25 free fermions in a floor plan of seven rectangles

· A · ·
B C · ·
D E F G

The lettered columns are 1, 1, 2 and 1 wide, and the rows, from the top, 3, 2 and 1 high. Spinless fermions fill the lowest 25 levels λₙ of the continuum −∇² in their union, which has hard walls. Bound each level and the total energy. Which level is sin πx sin πy?

Bounds are rounded outwards (lower ones down, upper ones up). Gaps and percentages come from the printed bounds.

With area 12, the Li–Yau bound on the sum is 2π×25²/12 ≥ 327.2. Cutting the region into rectangles, and freeing each side that isn't entirely wall, lowers every level. A rectangle's levels are π² times the sum of (half-waves/length)² along x and y:

piece | size | hard on | levels/π²
A | 1×3 | left, right, top | 1 + (1/6)² = 37/36; 1 + (1/2)² = 5/4; 1 + (5/6)² = 61/36; 1 + (7/6)² = 85/36; 1 + (3/2)² = 13/4; too high: 2² + (1/6)² = 145/36
BC | 2×2 | left, right | (1/2)² + 0 = 1/4; (1/2)² + (1/2)² = 1/2; 1 + 0 = 1; (1/2)² + 1 = 5/4; 1 + (1/2)² = 5/4; 1 + 1 = 2; (3/2)² + 0 = 9/4; (1/2)² + (3/2)² = 5/2; (3/2)² + (1/2)² = 5/2; 1 + (3/2)² = 13/4; (3/2)² + 1 = 13/4; too high: 2² + 0 = 4
DE | 2×1 | left, bottom | (1/4)² + (1/2)² = 5/16; (3/4)² + (1/2)² = 13/16; (5/4)² + (1/2)² = 29/16; (1/4)² + (3/2)² = 37/16; (3/4)² + (3/2)² = 45/16; too high: (7/4)² + (1/2)² = 53/16
FG | 3×1 | right, bottom, top | (1/6)² + 1 = 37/36; (1/2)² + 1 = 5/4; (5/6)² + 1 = 61/36; (7/6)² + 1 = 85/36; (3/2)² + 1 = 13/4; too high: (1/6)² + 2² = 145/36

Hard partitions raise every level:

piece | size | levels/π²
A | 1×3 | 1 + (1/3)² = 10/9; 1 + (2/3)² = 13/9; 1 + 1 = 2; 1 + (4/3)² = 25/9; 1 + (5/3)² = 34/9; 2² + (1/3)² = 37/9; too high: 2² + (2/3)² = 40/9
BCDE | 2×3 | (1/2)² + (1/3)² = 13/36; (1/2)² + (2/3)² = 25/36; 1 + (1/3)² = 10/9; (1/2)² + 1 = 5/4; 1 + (2/3)² = 13/9; 1 + 1 = 2; (1/2)² + (4/3)² = 73/36; (3/2)² + (1/3)² = 85/36; (3/2)² + (2/3)² = 97/36; 1 + (4/3)² = 25/9; (1/2)² + (5/3)² = 109/36; (3/2)² + 1 = 13/4; 1 + (5/3)² = 34/9; (3/2)² + (4/3)² = 145/36; 2² + (1/3)² = 37/9; too high: (1/2)² + 2² = 17/4
FG | 3×1 | (1/3)² + 1 = 10/9; (2/3)² + 1 = 13/9; 1 + 1 = 2; (4/3)² + 1 = 25/9; (5/3)² + 1 = 34/9; (1/3)² + 2² = 37/9; too high: (2/3)² + 2² = 40/9

Crouzeix–Raviart levels μₙ on triangles of diameter at most h give 1/λₙ ≤ 1/μₙ + (0.1893h)² (Liu). This proves λ₂₉ ≥ 41, which lets the Lehmann–Goerisch method turn 28 piecewise polynomial Ritz functions into lower bounds. Level by level, there are four lower bounds and two upper ones:

n | ≥ cut | ≥ enclosing 5×6 box | ≥ Liu | ≥ Lehmann | ≤ Ritz | ≤ partitioned
1 | 2.46 | 0.66 | 3.41 | 3.4228 | 3.4229 | 3.57
2 | 3.08 | 1.49 | 6.26 | 6.3005 | 6.3006 | 6.86
3 | 4.93 | 1.85 | 9.51 | 9.5768 | 9.5769 | 10.97
4 | 8.01 | 2.67 | 10.39 | 10.4599 | 10.4600 | 10.97
5 | 9.86 | 2.86 | 10.89 | 10.9534 | 10.9535 | 10.97
6 | 10.14 | 3.82 | 11.41 | 11.4931 | 11.4932 | 12.34
7 | 10.14 | 4.04 | 12.09 | 12.1619 | 12.1620 | 14.26
8 | 12.33 | 4.64 | 13.49 | 13.5763 | 13.5764 | 14.26
9 | 12.33 | 4.78 | 14.14 | 14.2367 | 14.2368 | 14.26
10 | 12.33 | 5.96 | 16.33 | 16.4657 | 16.4658 | 19.74
11 | 12.33 | 6.02 | 17.14 | 17.2779 | 17.2780 | 19.74
12 | 16.72 | 6.59 | 19.57 | 19.7392 | 19.7393 | 19.74
13 | 16.72 | 7.24 | 19.62 | 19.8119 | 19.8120 | 20.02
14 | 17.88 | 7.41 | 21.85 | 22.0871 | 22.0873 | 23.31
15 | 19.73 | 7.93 | 23.11 | 23.3610 | 23.3612 | 26.60
16 | 22.20 | 8.43 | 24.08 | 24.3532 | 24.3534 | 27.42
17 | 22.82 | 8.78 | 26.29 | 26.6224 | 26.6226 | 27.42
18 | 23.30 | 10.14 | 27.01 | 27.3377 | 27.3381 | 27.42
19 | 23.30 | 10.26 | 28.41 | 28.8292 | 28.8298 | 29.89
20 | 24.67 | 10.40 | 29.79 | 30.2104 | 30.2109 | 32.08
21 | 24.67 | 10.70 | 32.41 | 32.9103 | 32.9130 | 37.29
22 | 27.75 | 10.96 | 33.38 | 33.8947 | 33.8959 | 37.29
23 | 32.07 | 11.44 | 35.90 | 36.5316 | 36.5369 | 37.29
24 | 32.07 | 12.33 | 37.37 | 38.0418 | 38.0508 | 39.76
25 | 32.07 | 13.17 | 38.31 | 39.0580 | 39.0711 | 40.58

Below, bracketing sums the cut and partitioned columns, and the finer Liu row and the last row sum theirs. The other rows are separate runs. Rows with a polynomial degree use Lehmann–Goerisch and Ritz, on meshes that are plain or graded towards the re-entrant corners. Liu's totals are compared with the last upper bound.

method | size | total ≥ | total ≤ | gap/upper | time
bracketing | 4 and 3 pieces | 433 | 565 | 23% | –
Liu, h = 0.40 | 680 edges | 443.2 | – | 16% | 0.1 s
Liu, h = 0.099 | 11360 edges | 522.1 | – | 1.3% | 2.5 s
degree 2 | 201 functions | no bound, as Ritz value 28 is 43.35 | 554.7 | – | 10 ms
degree 3 | 481 functions | 489 | 531 | 7.9% | 50 ms
degree 3, graded | 721 functions | 494 | 531 | 7.0% | 80 ms
degree 5, graded | 2761 functions | 528.713 | 528.749 | 0.0068% | 0.2 s

The function sin πx sin πy vanishes on every grid line, so 2π² = 19.739… is an exact level. Only the enclosure of λ₁₂ contains it, so it is that level, and simple. It has 12 nodal domains, which is all that Courant's theorem allows.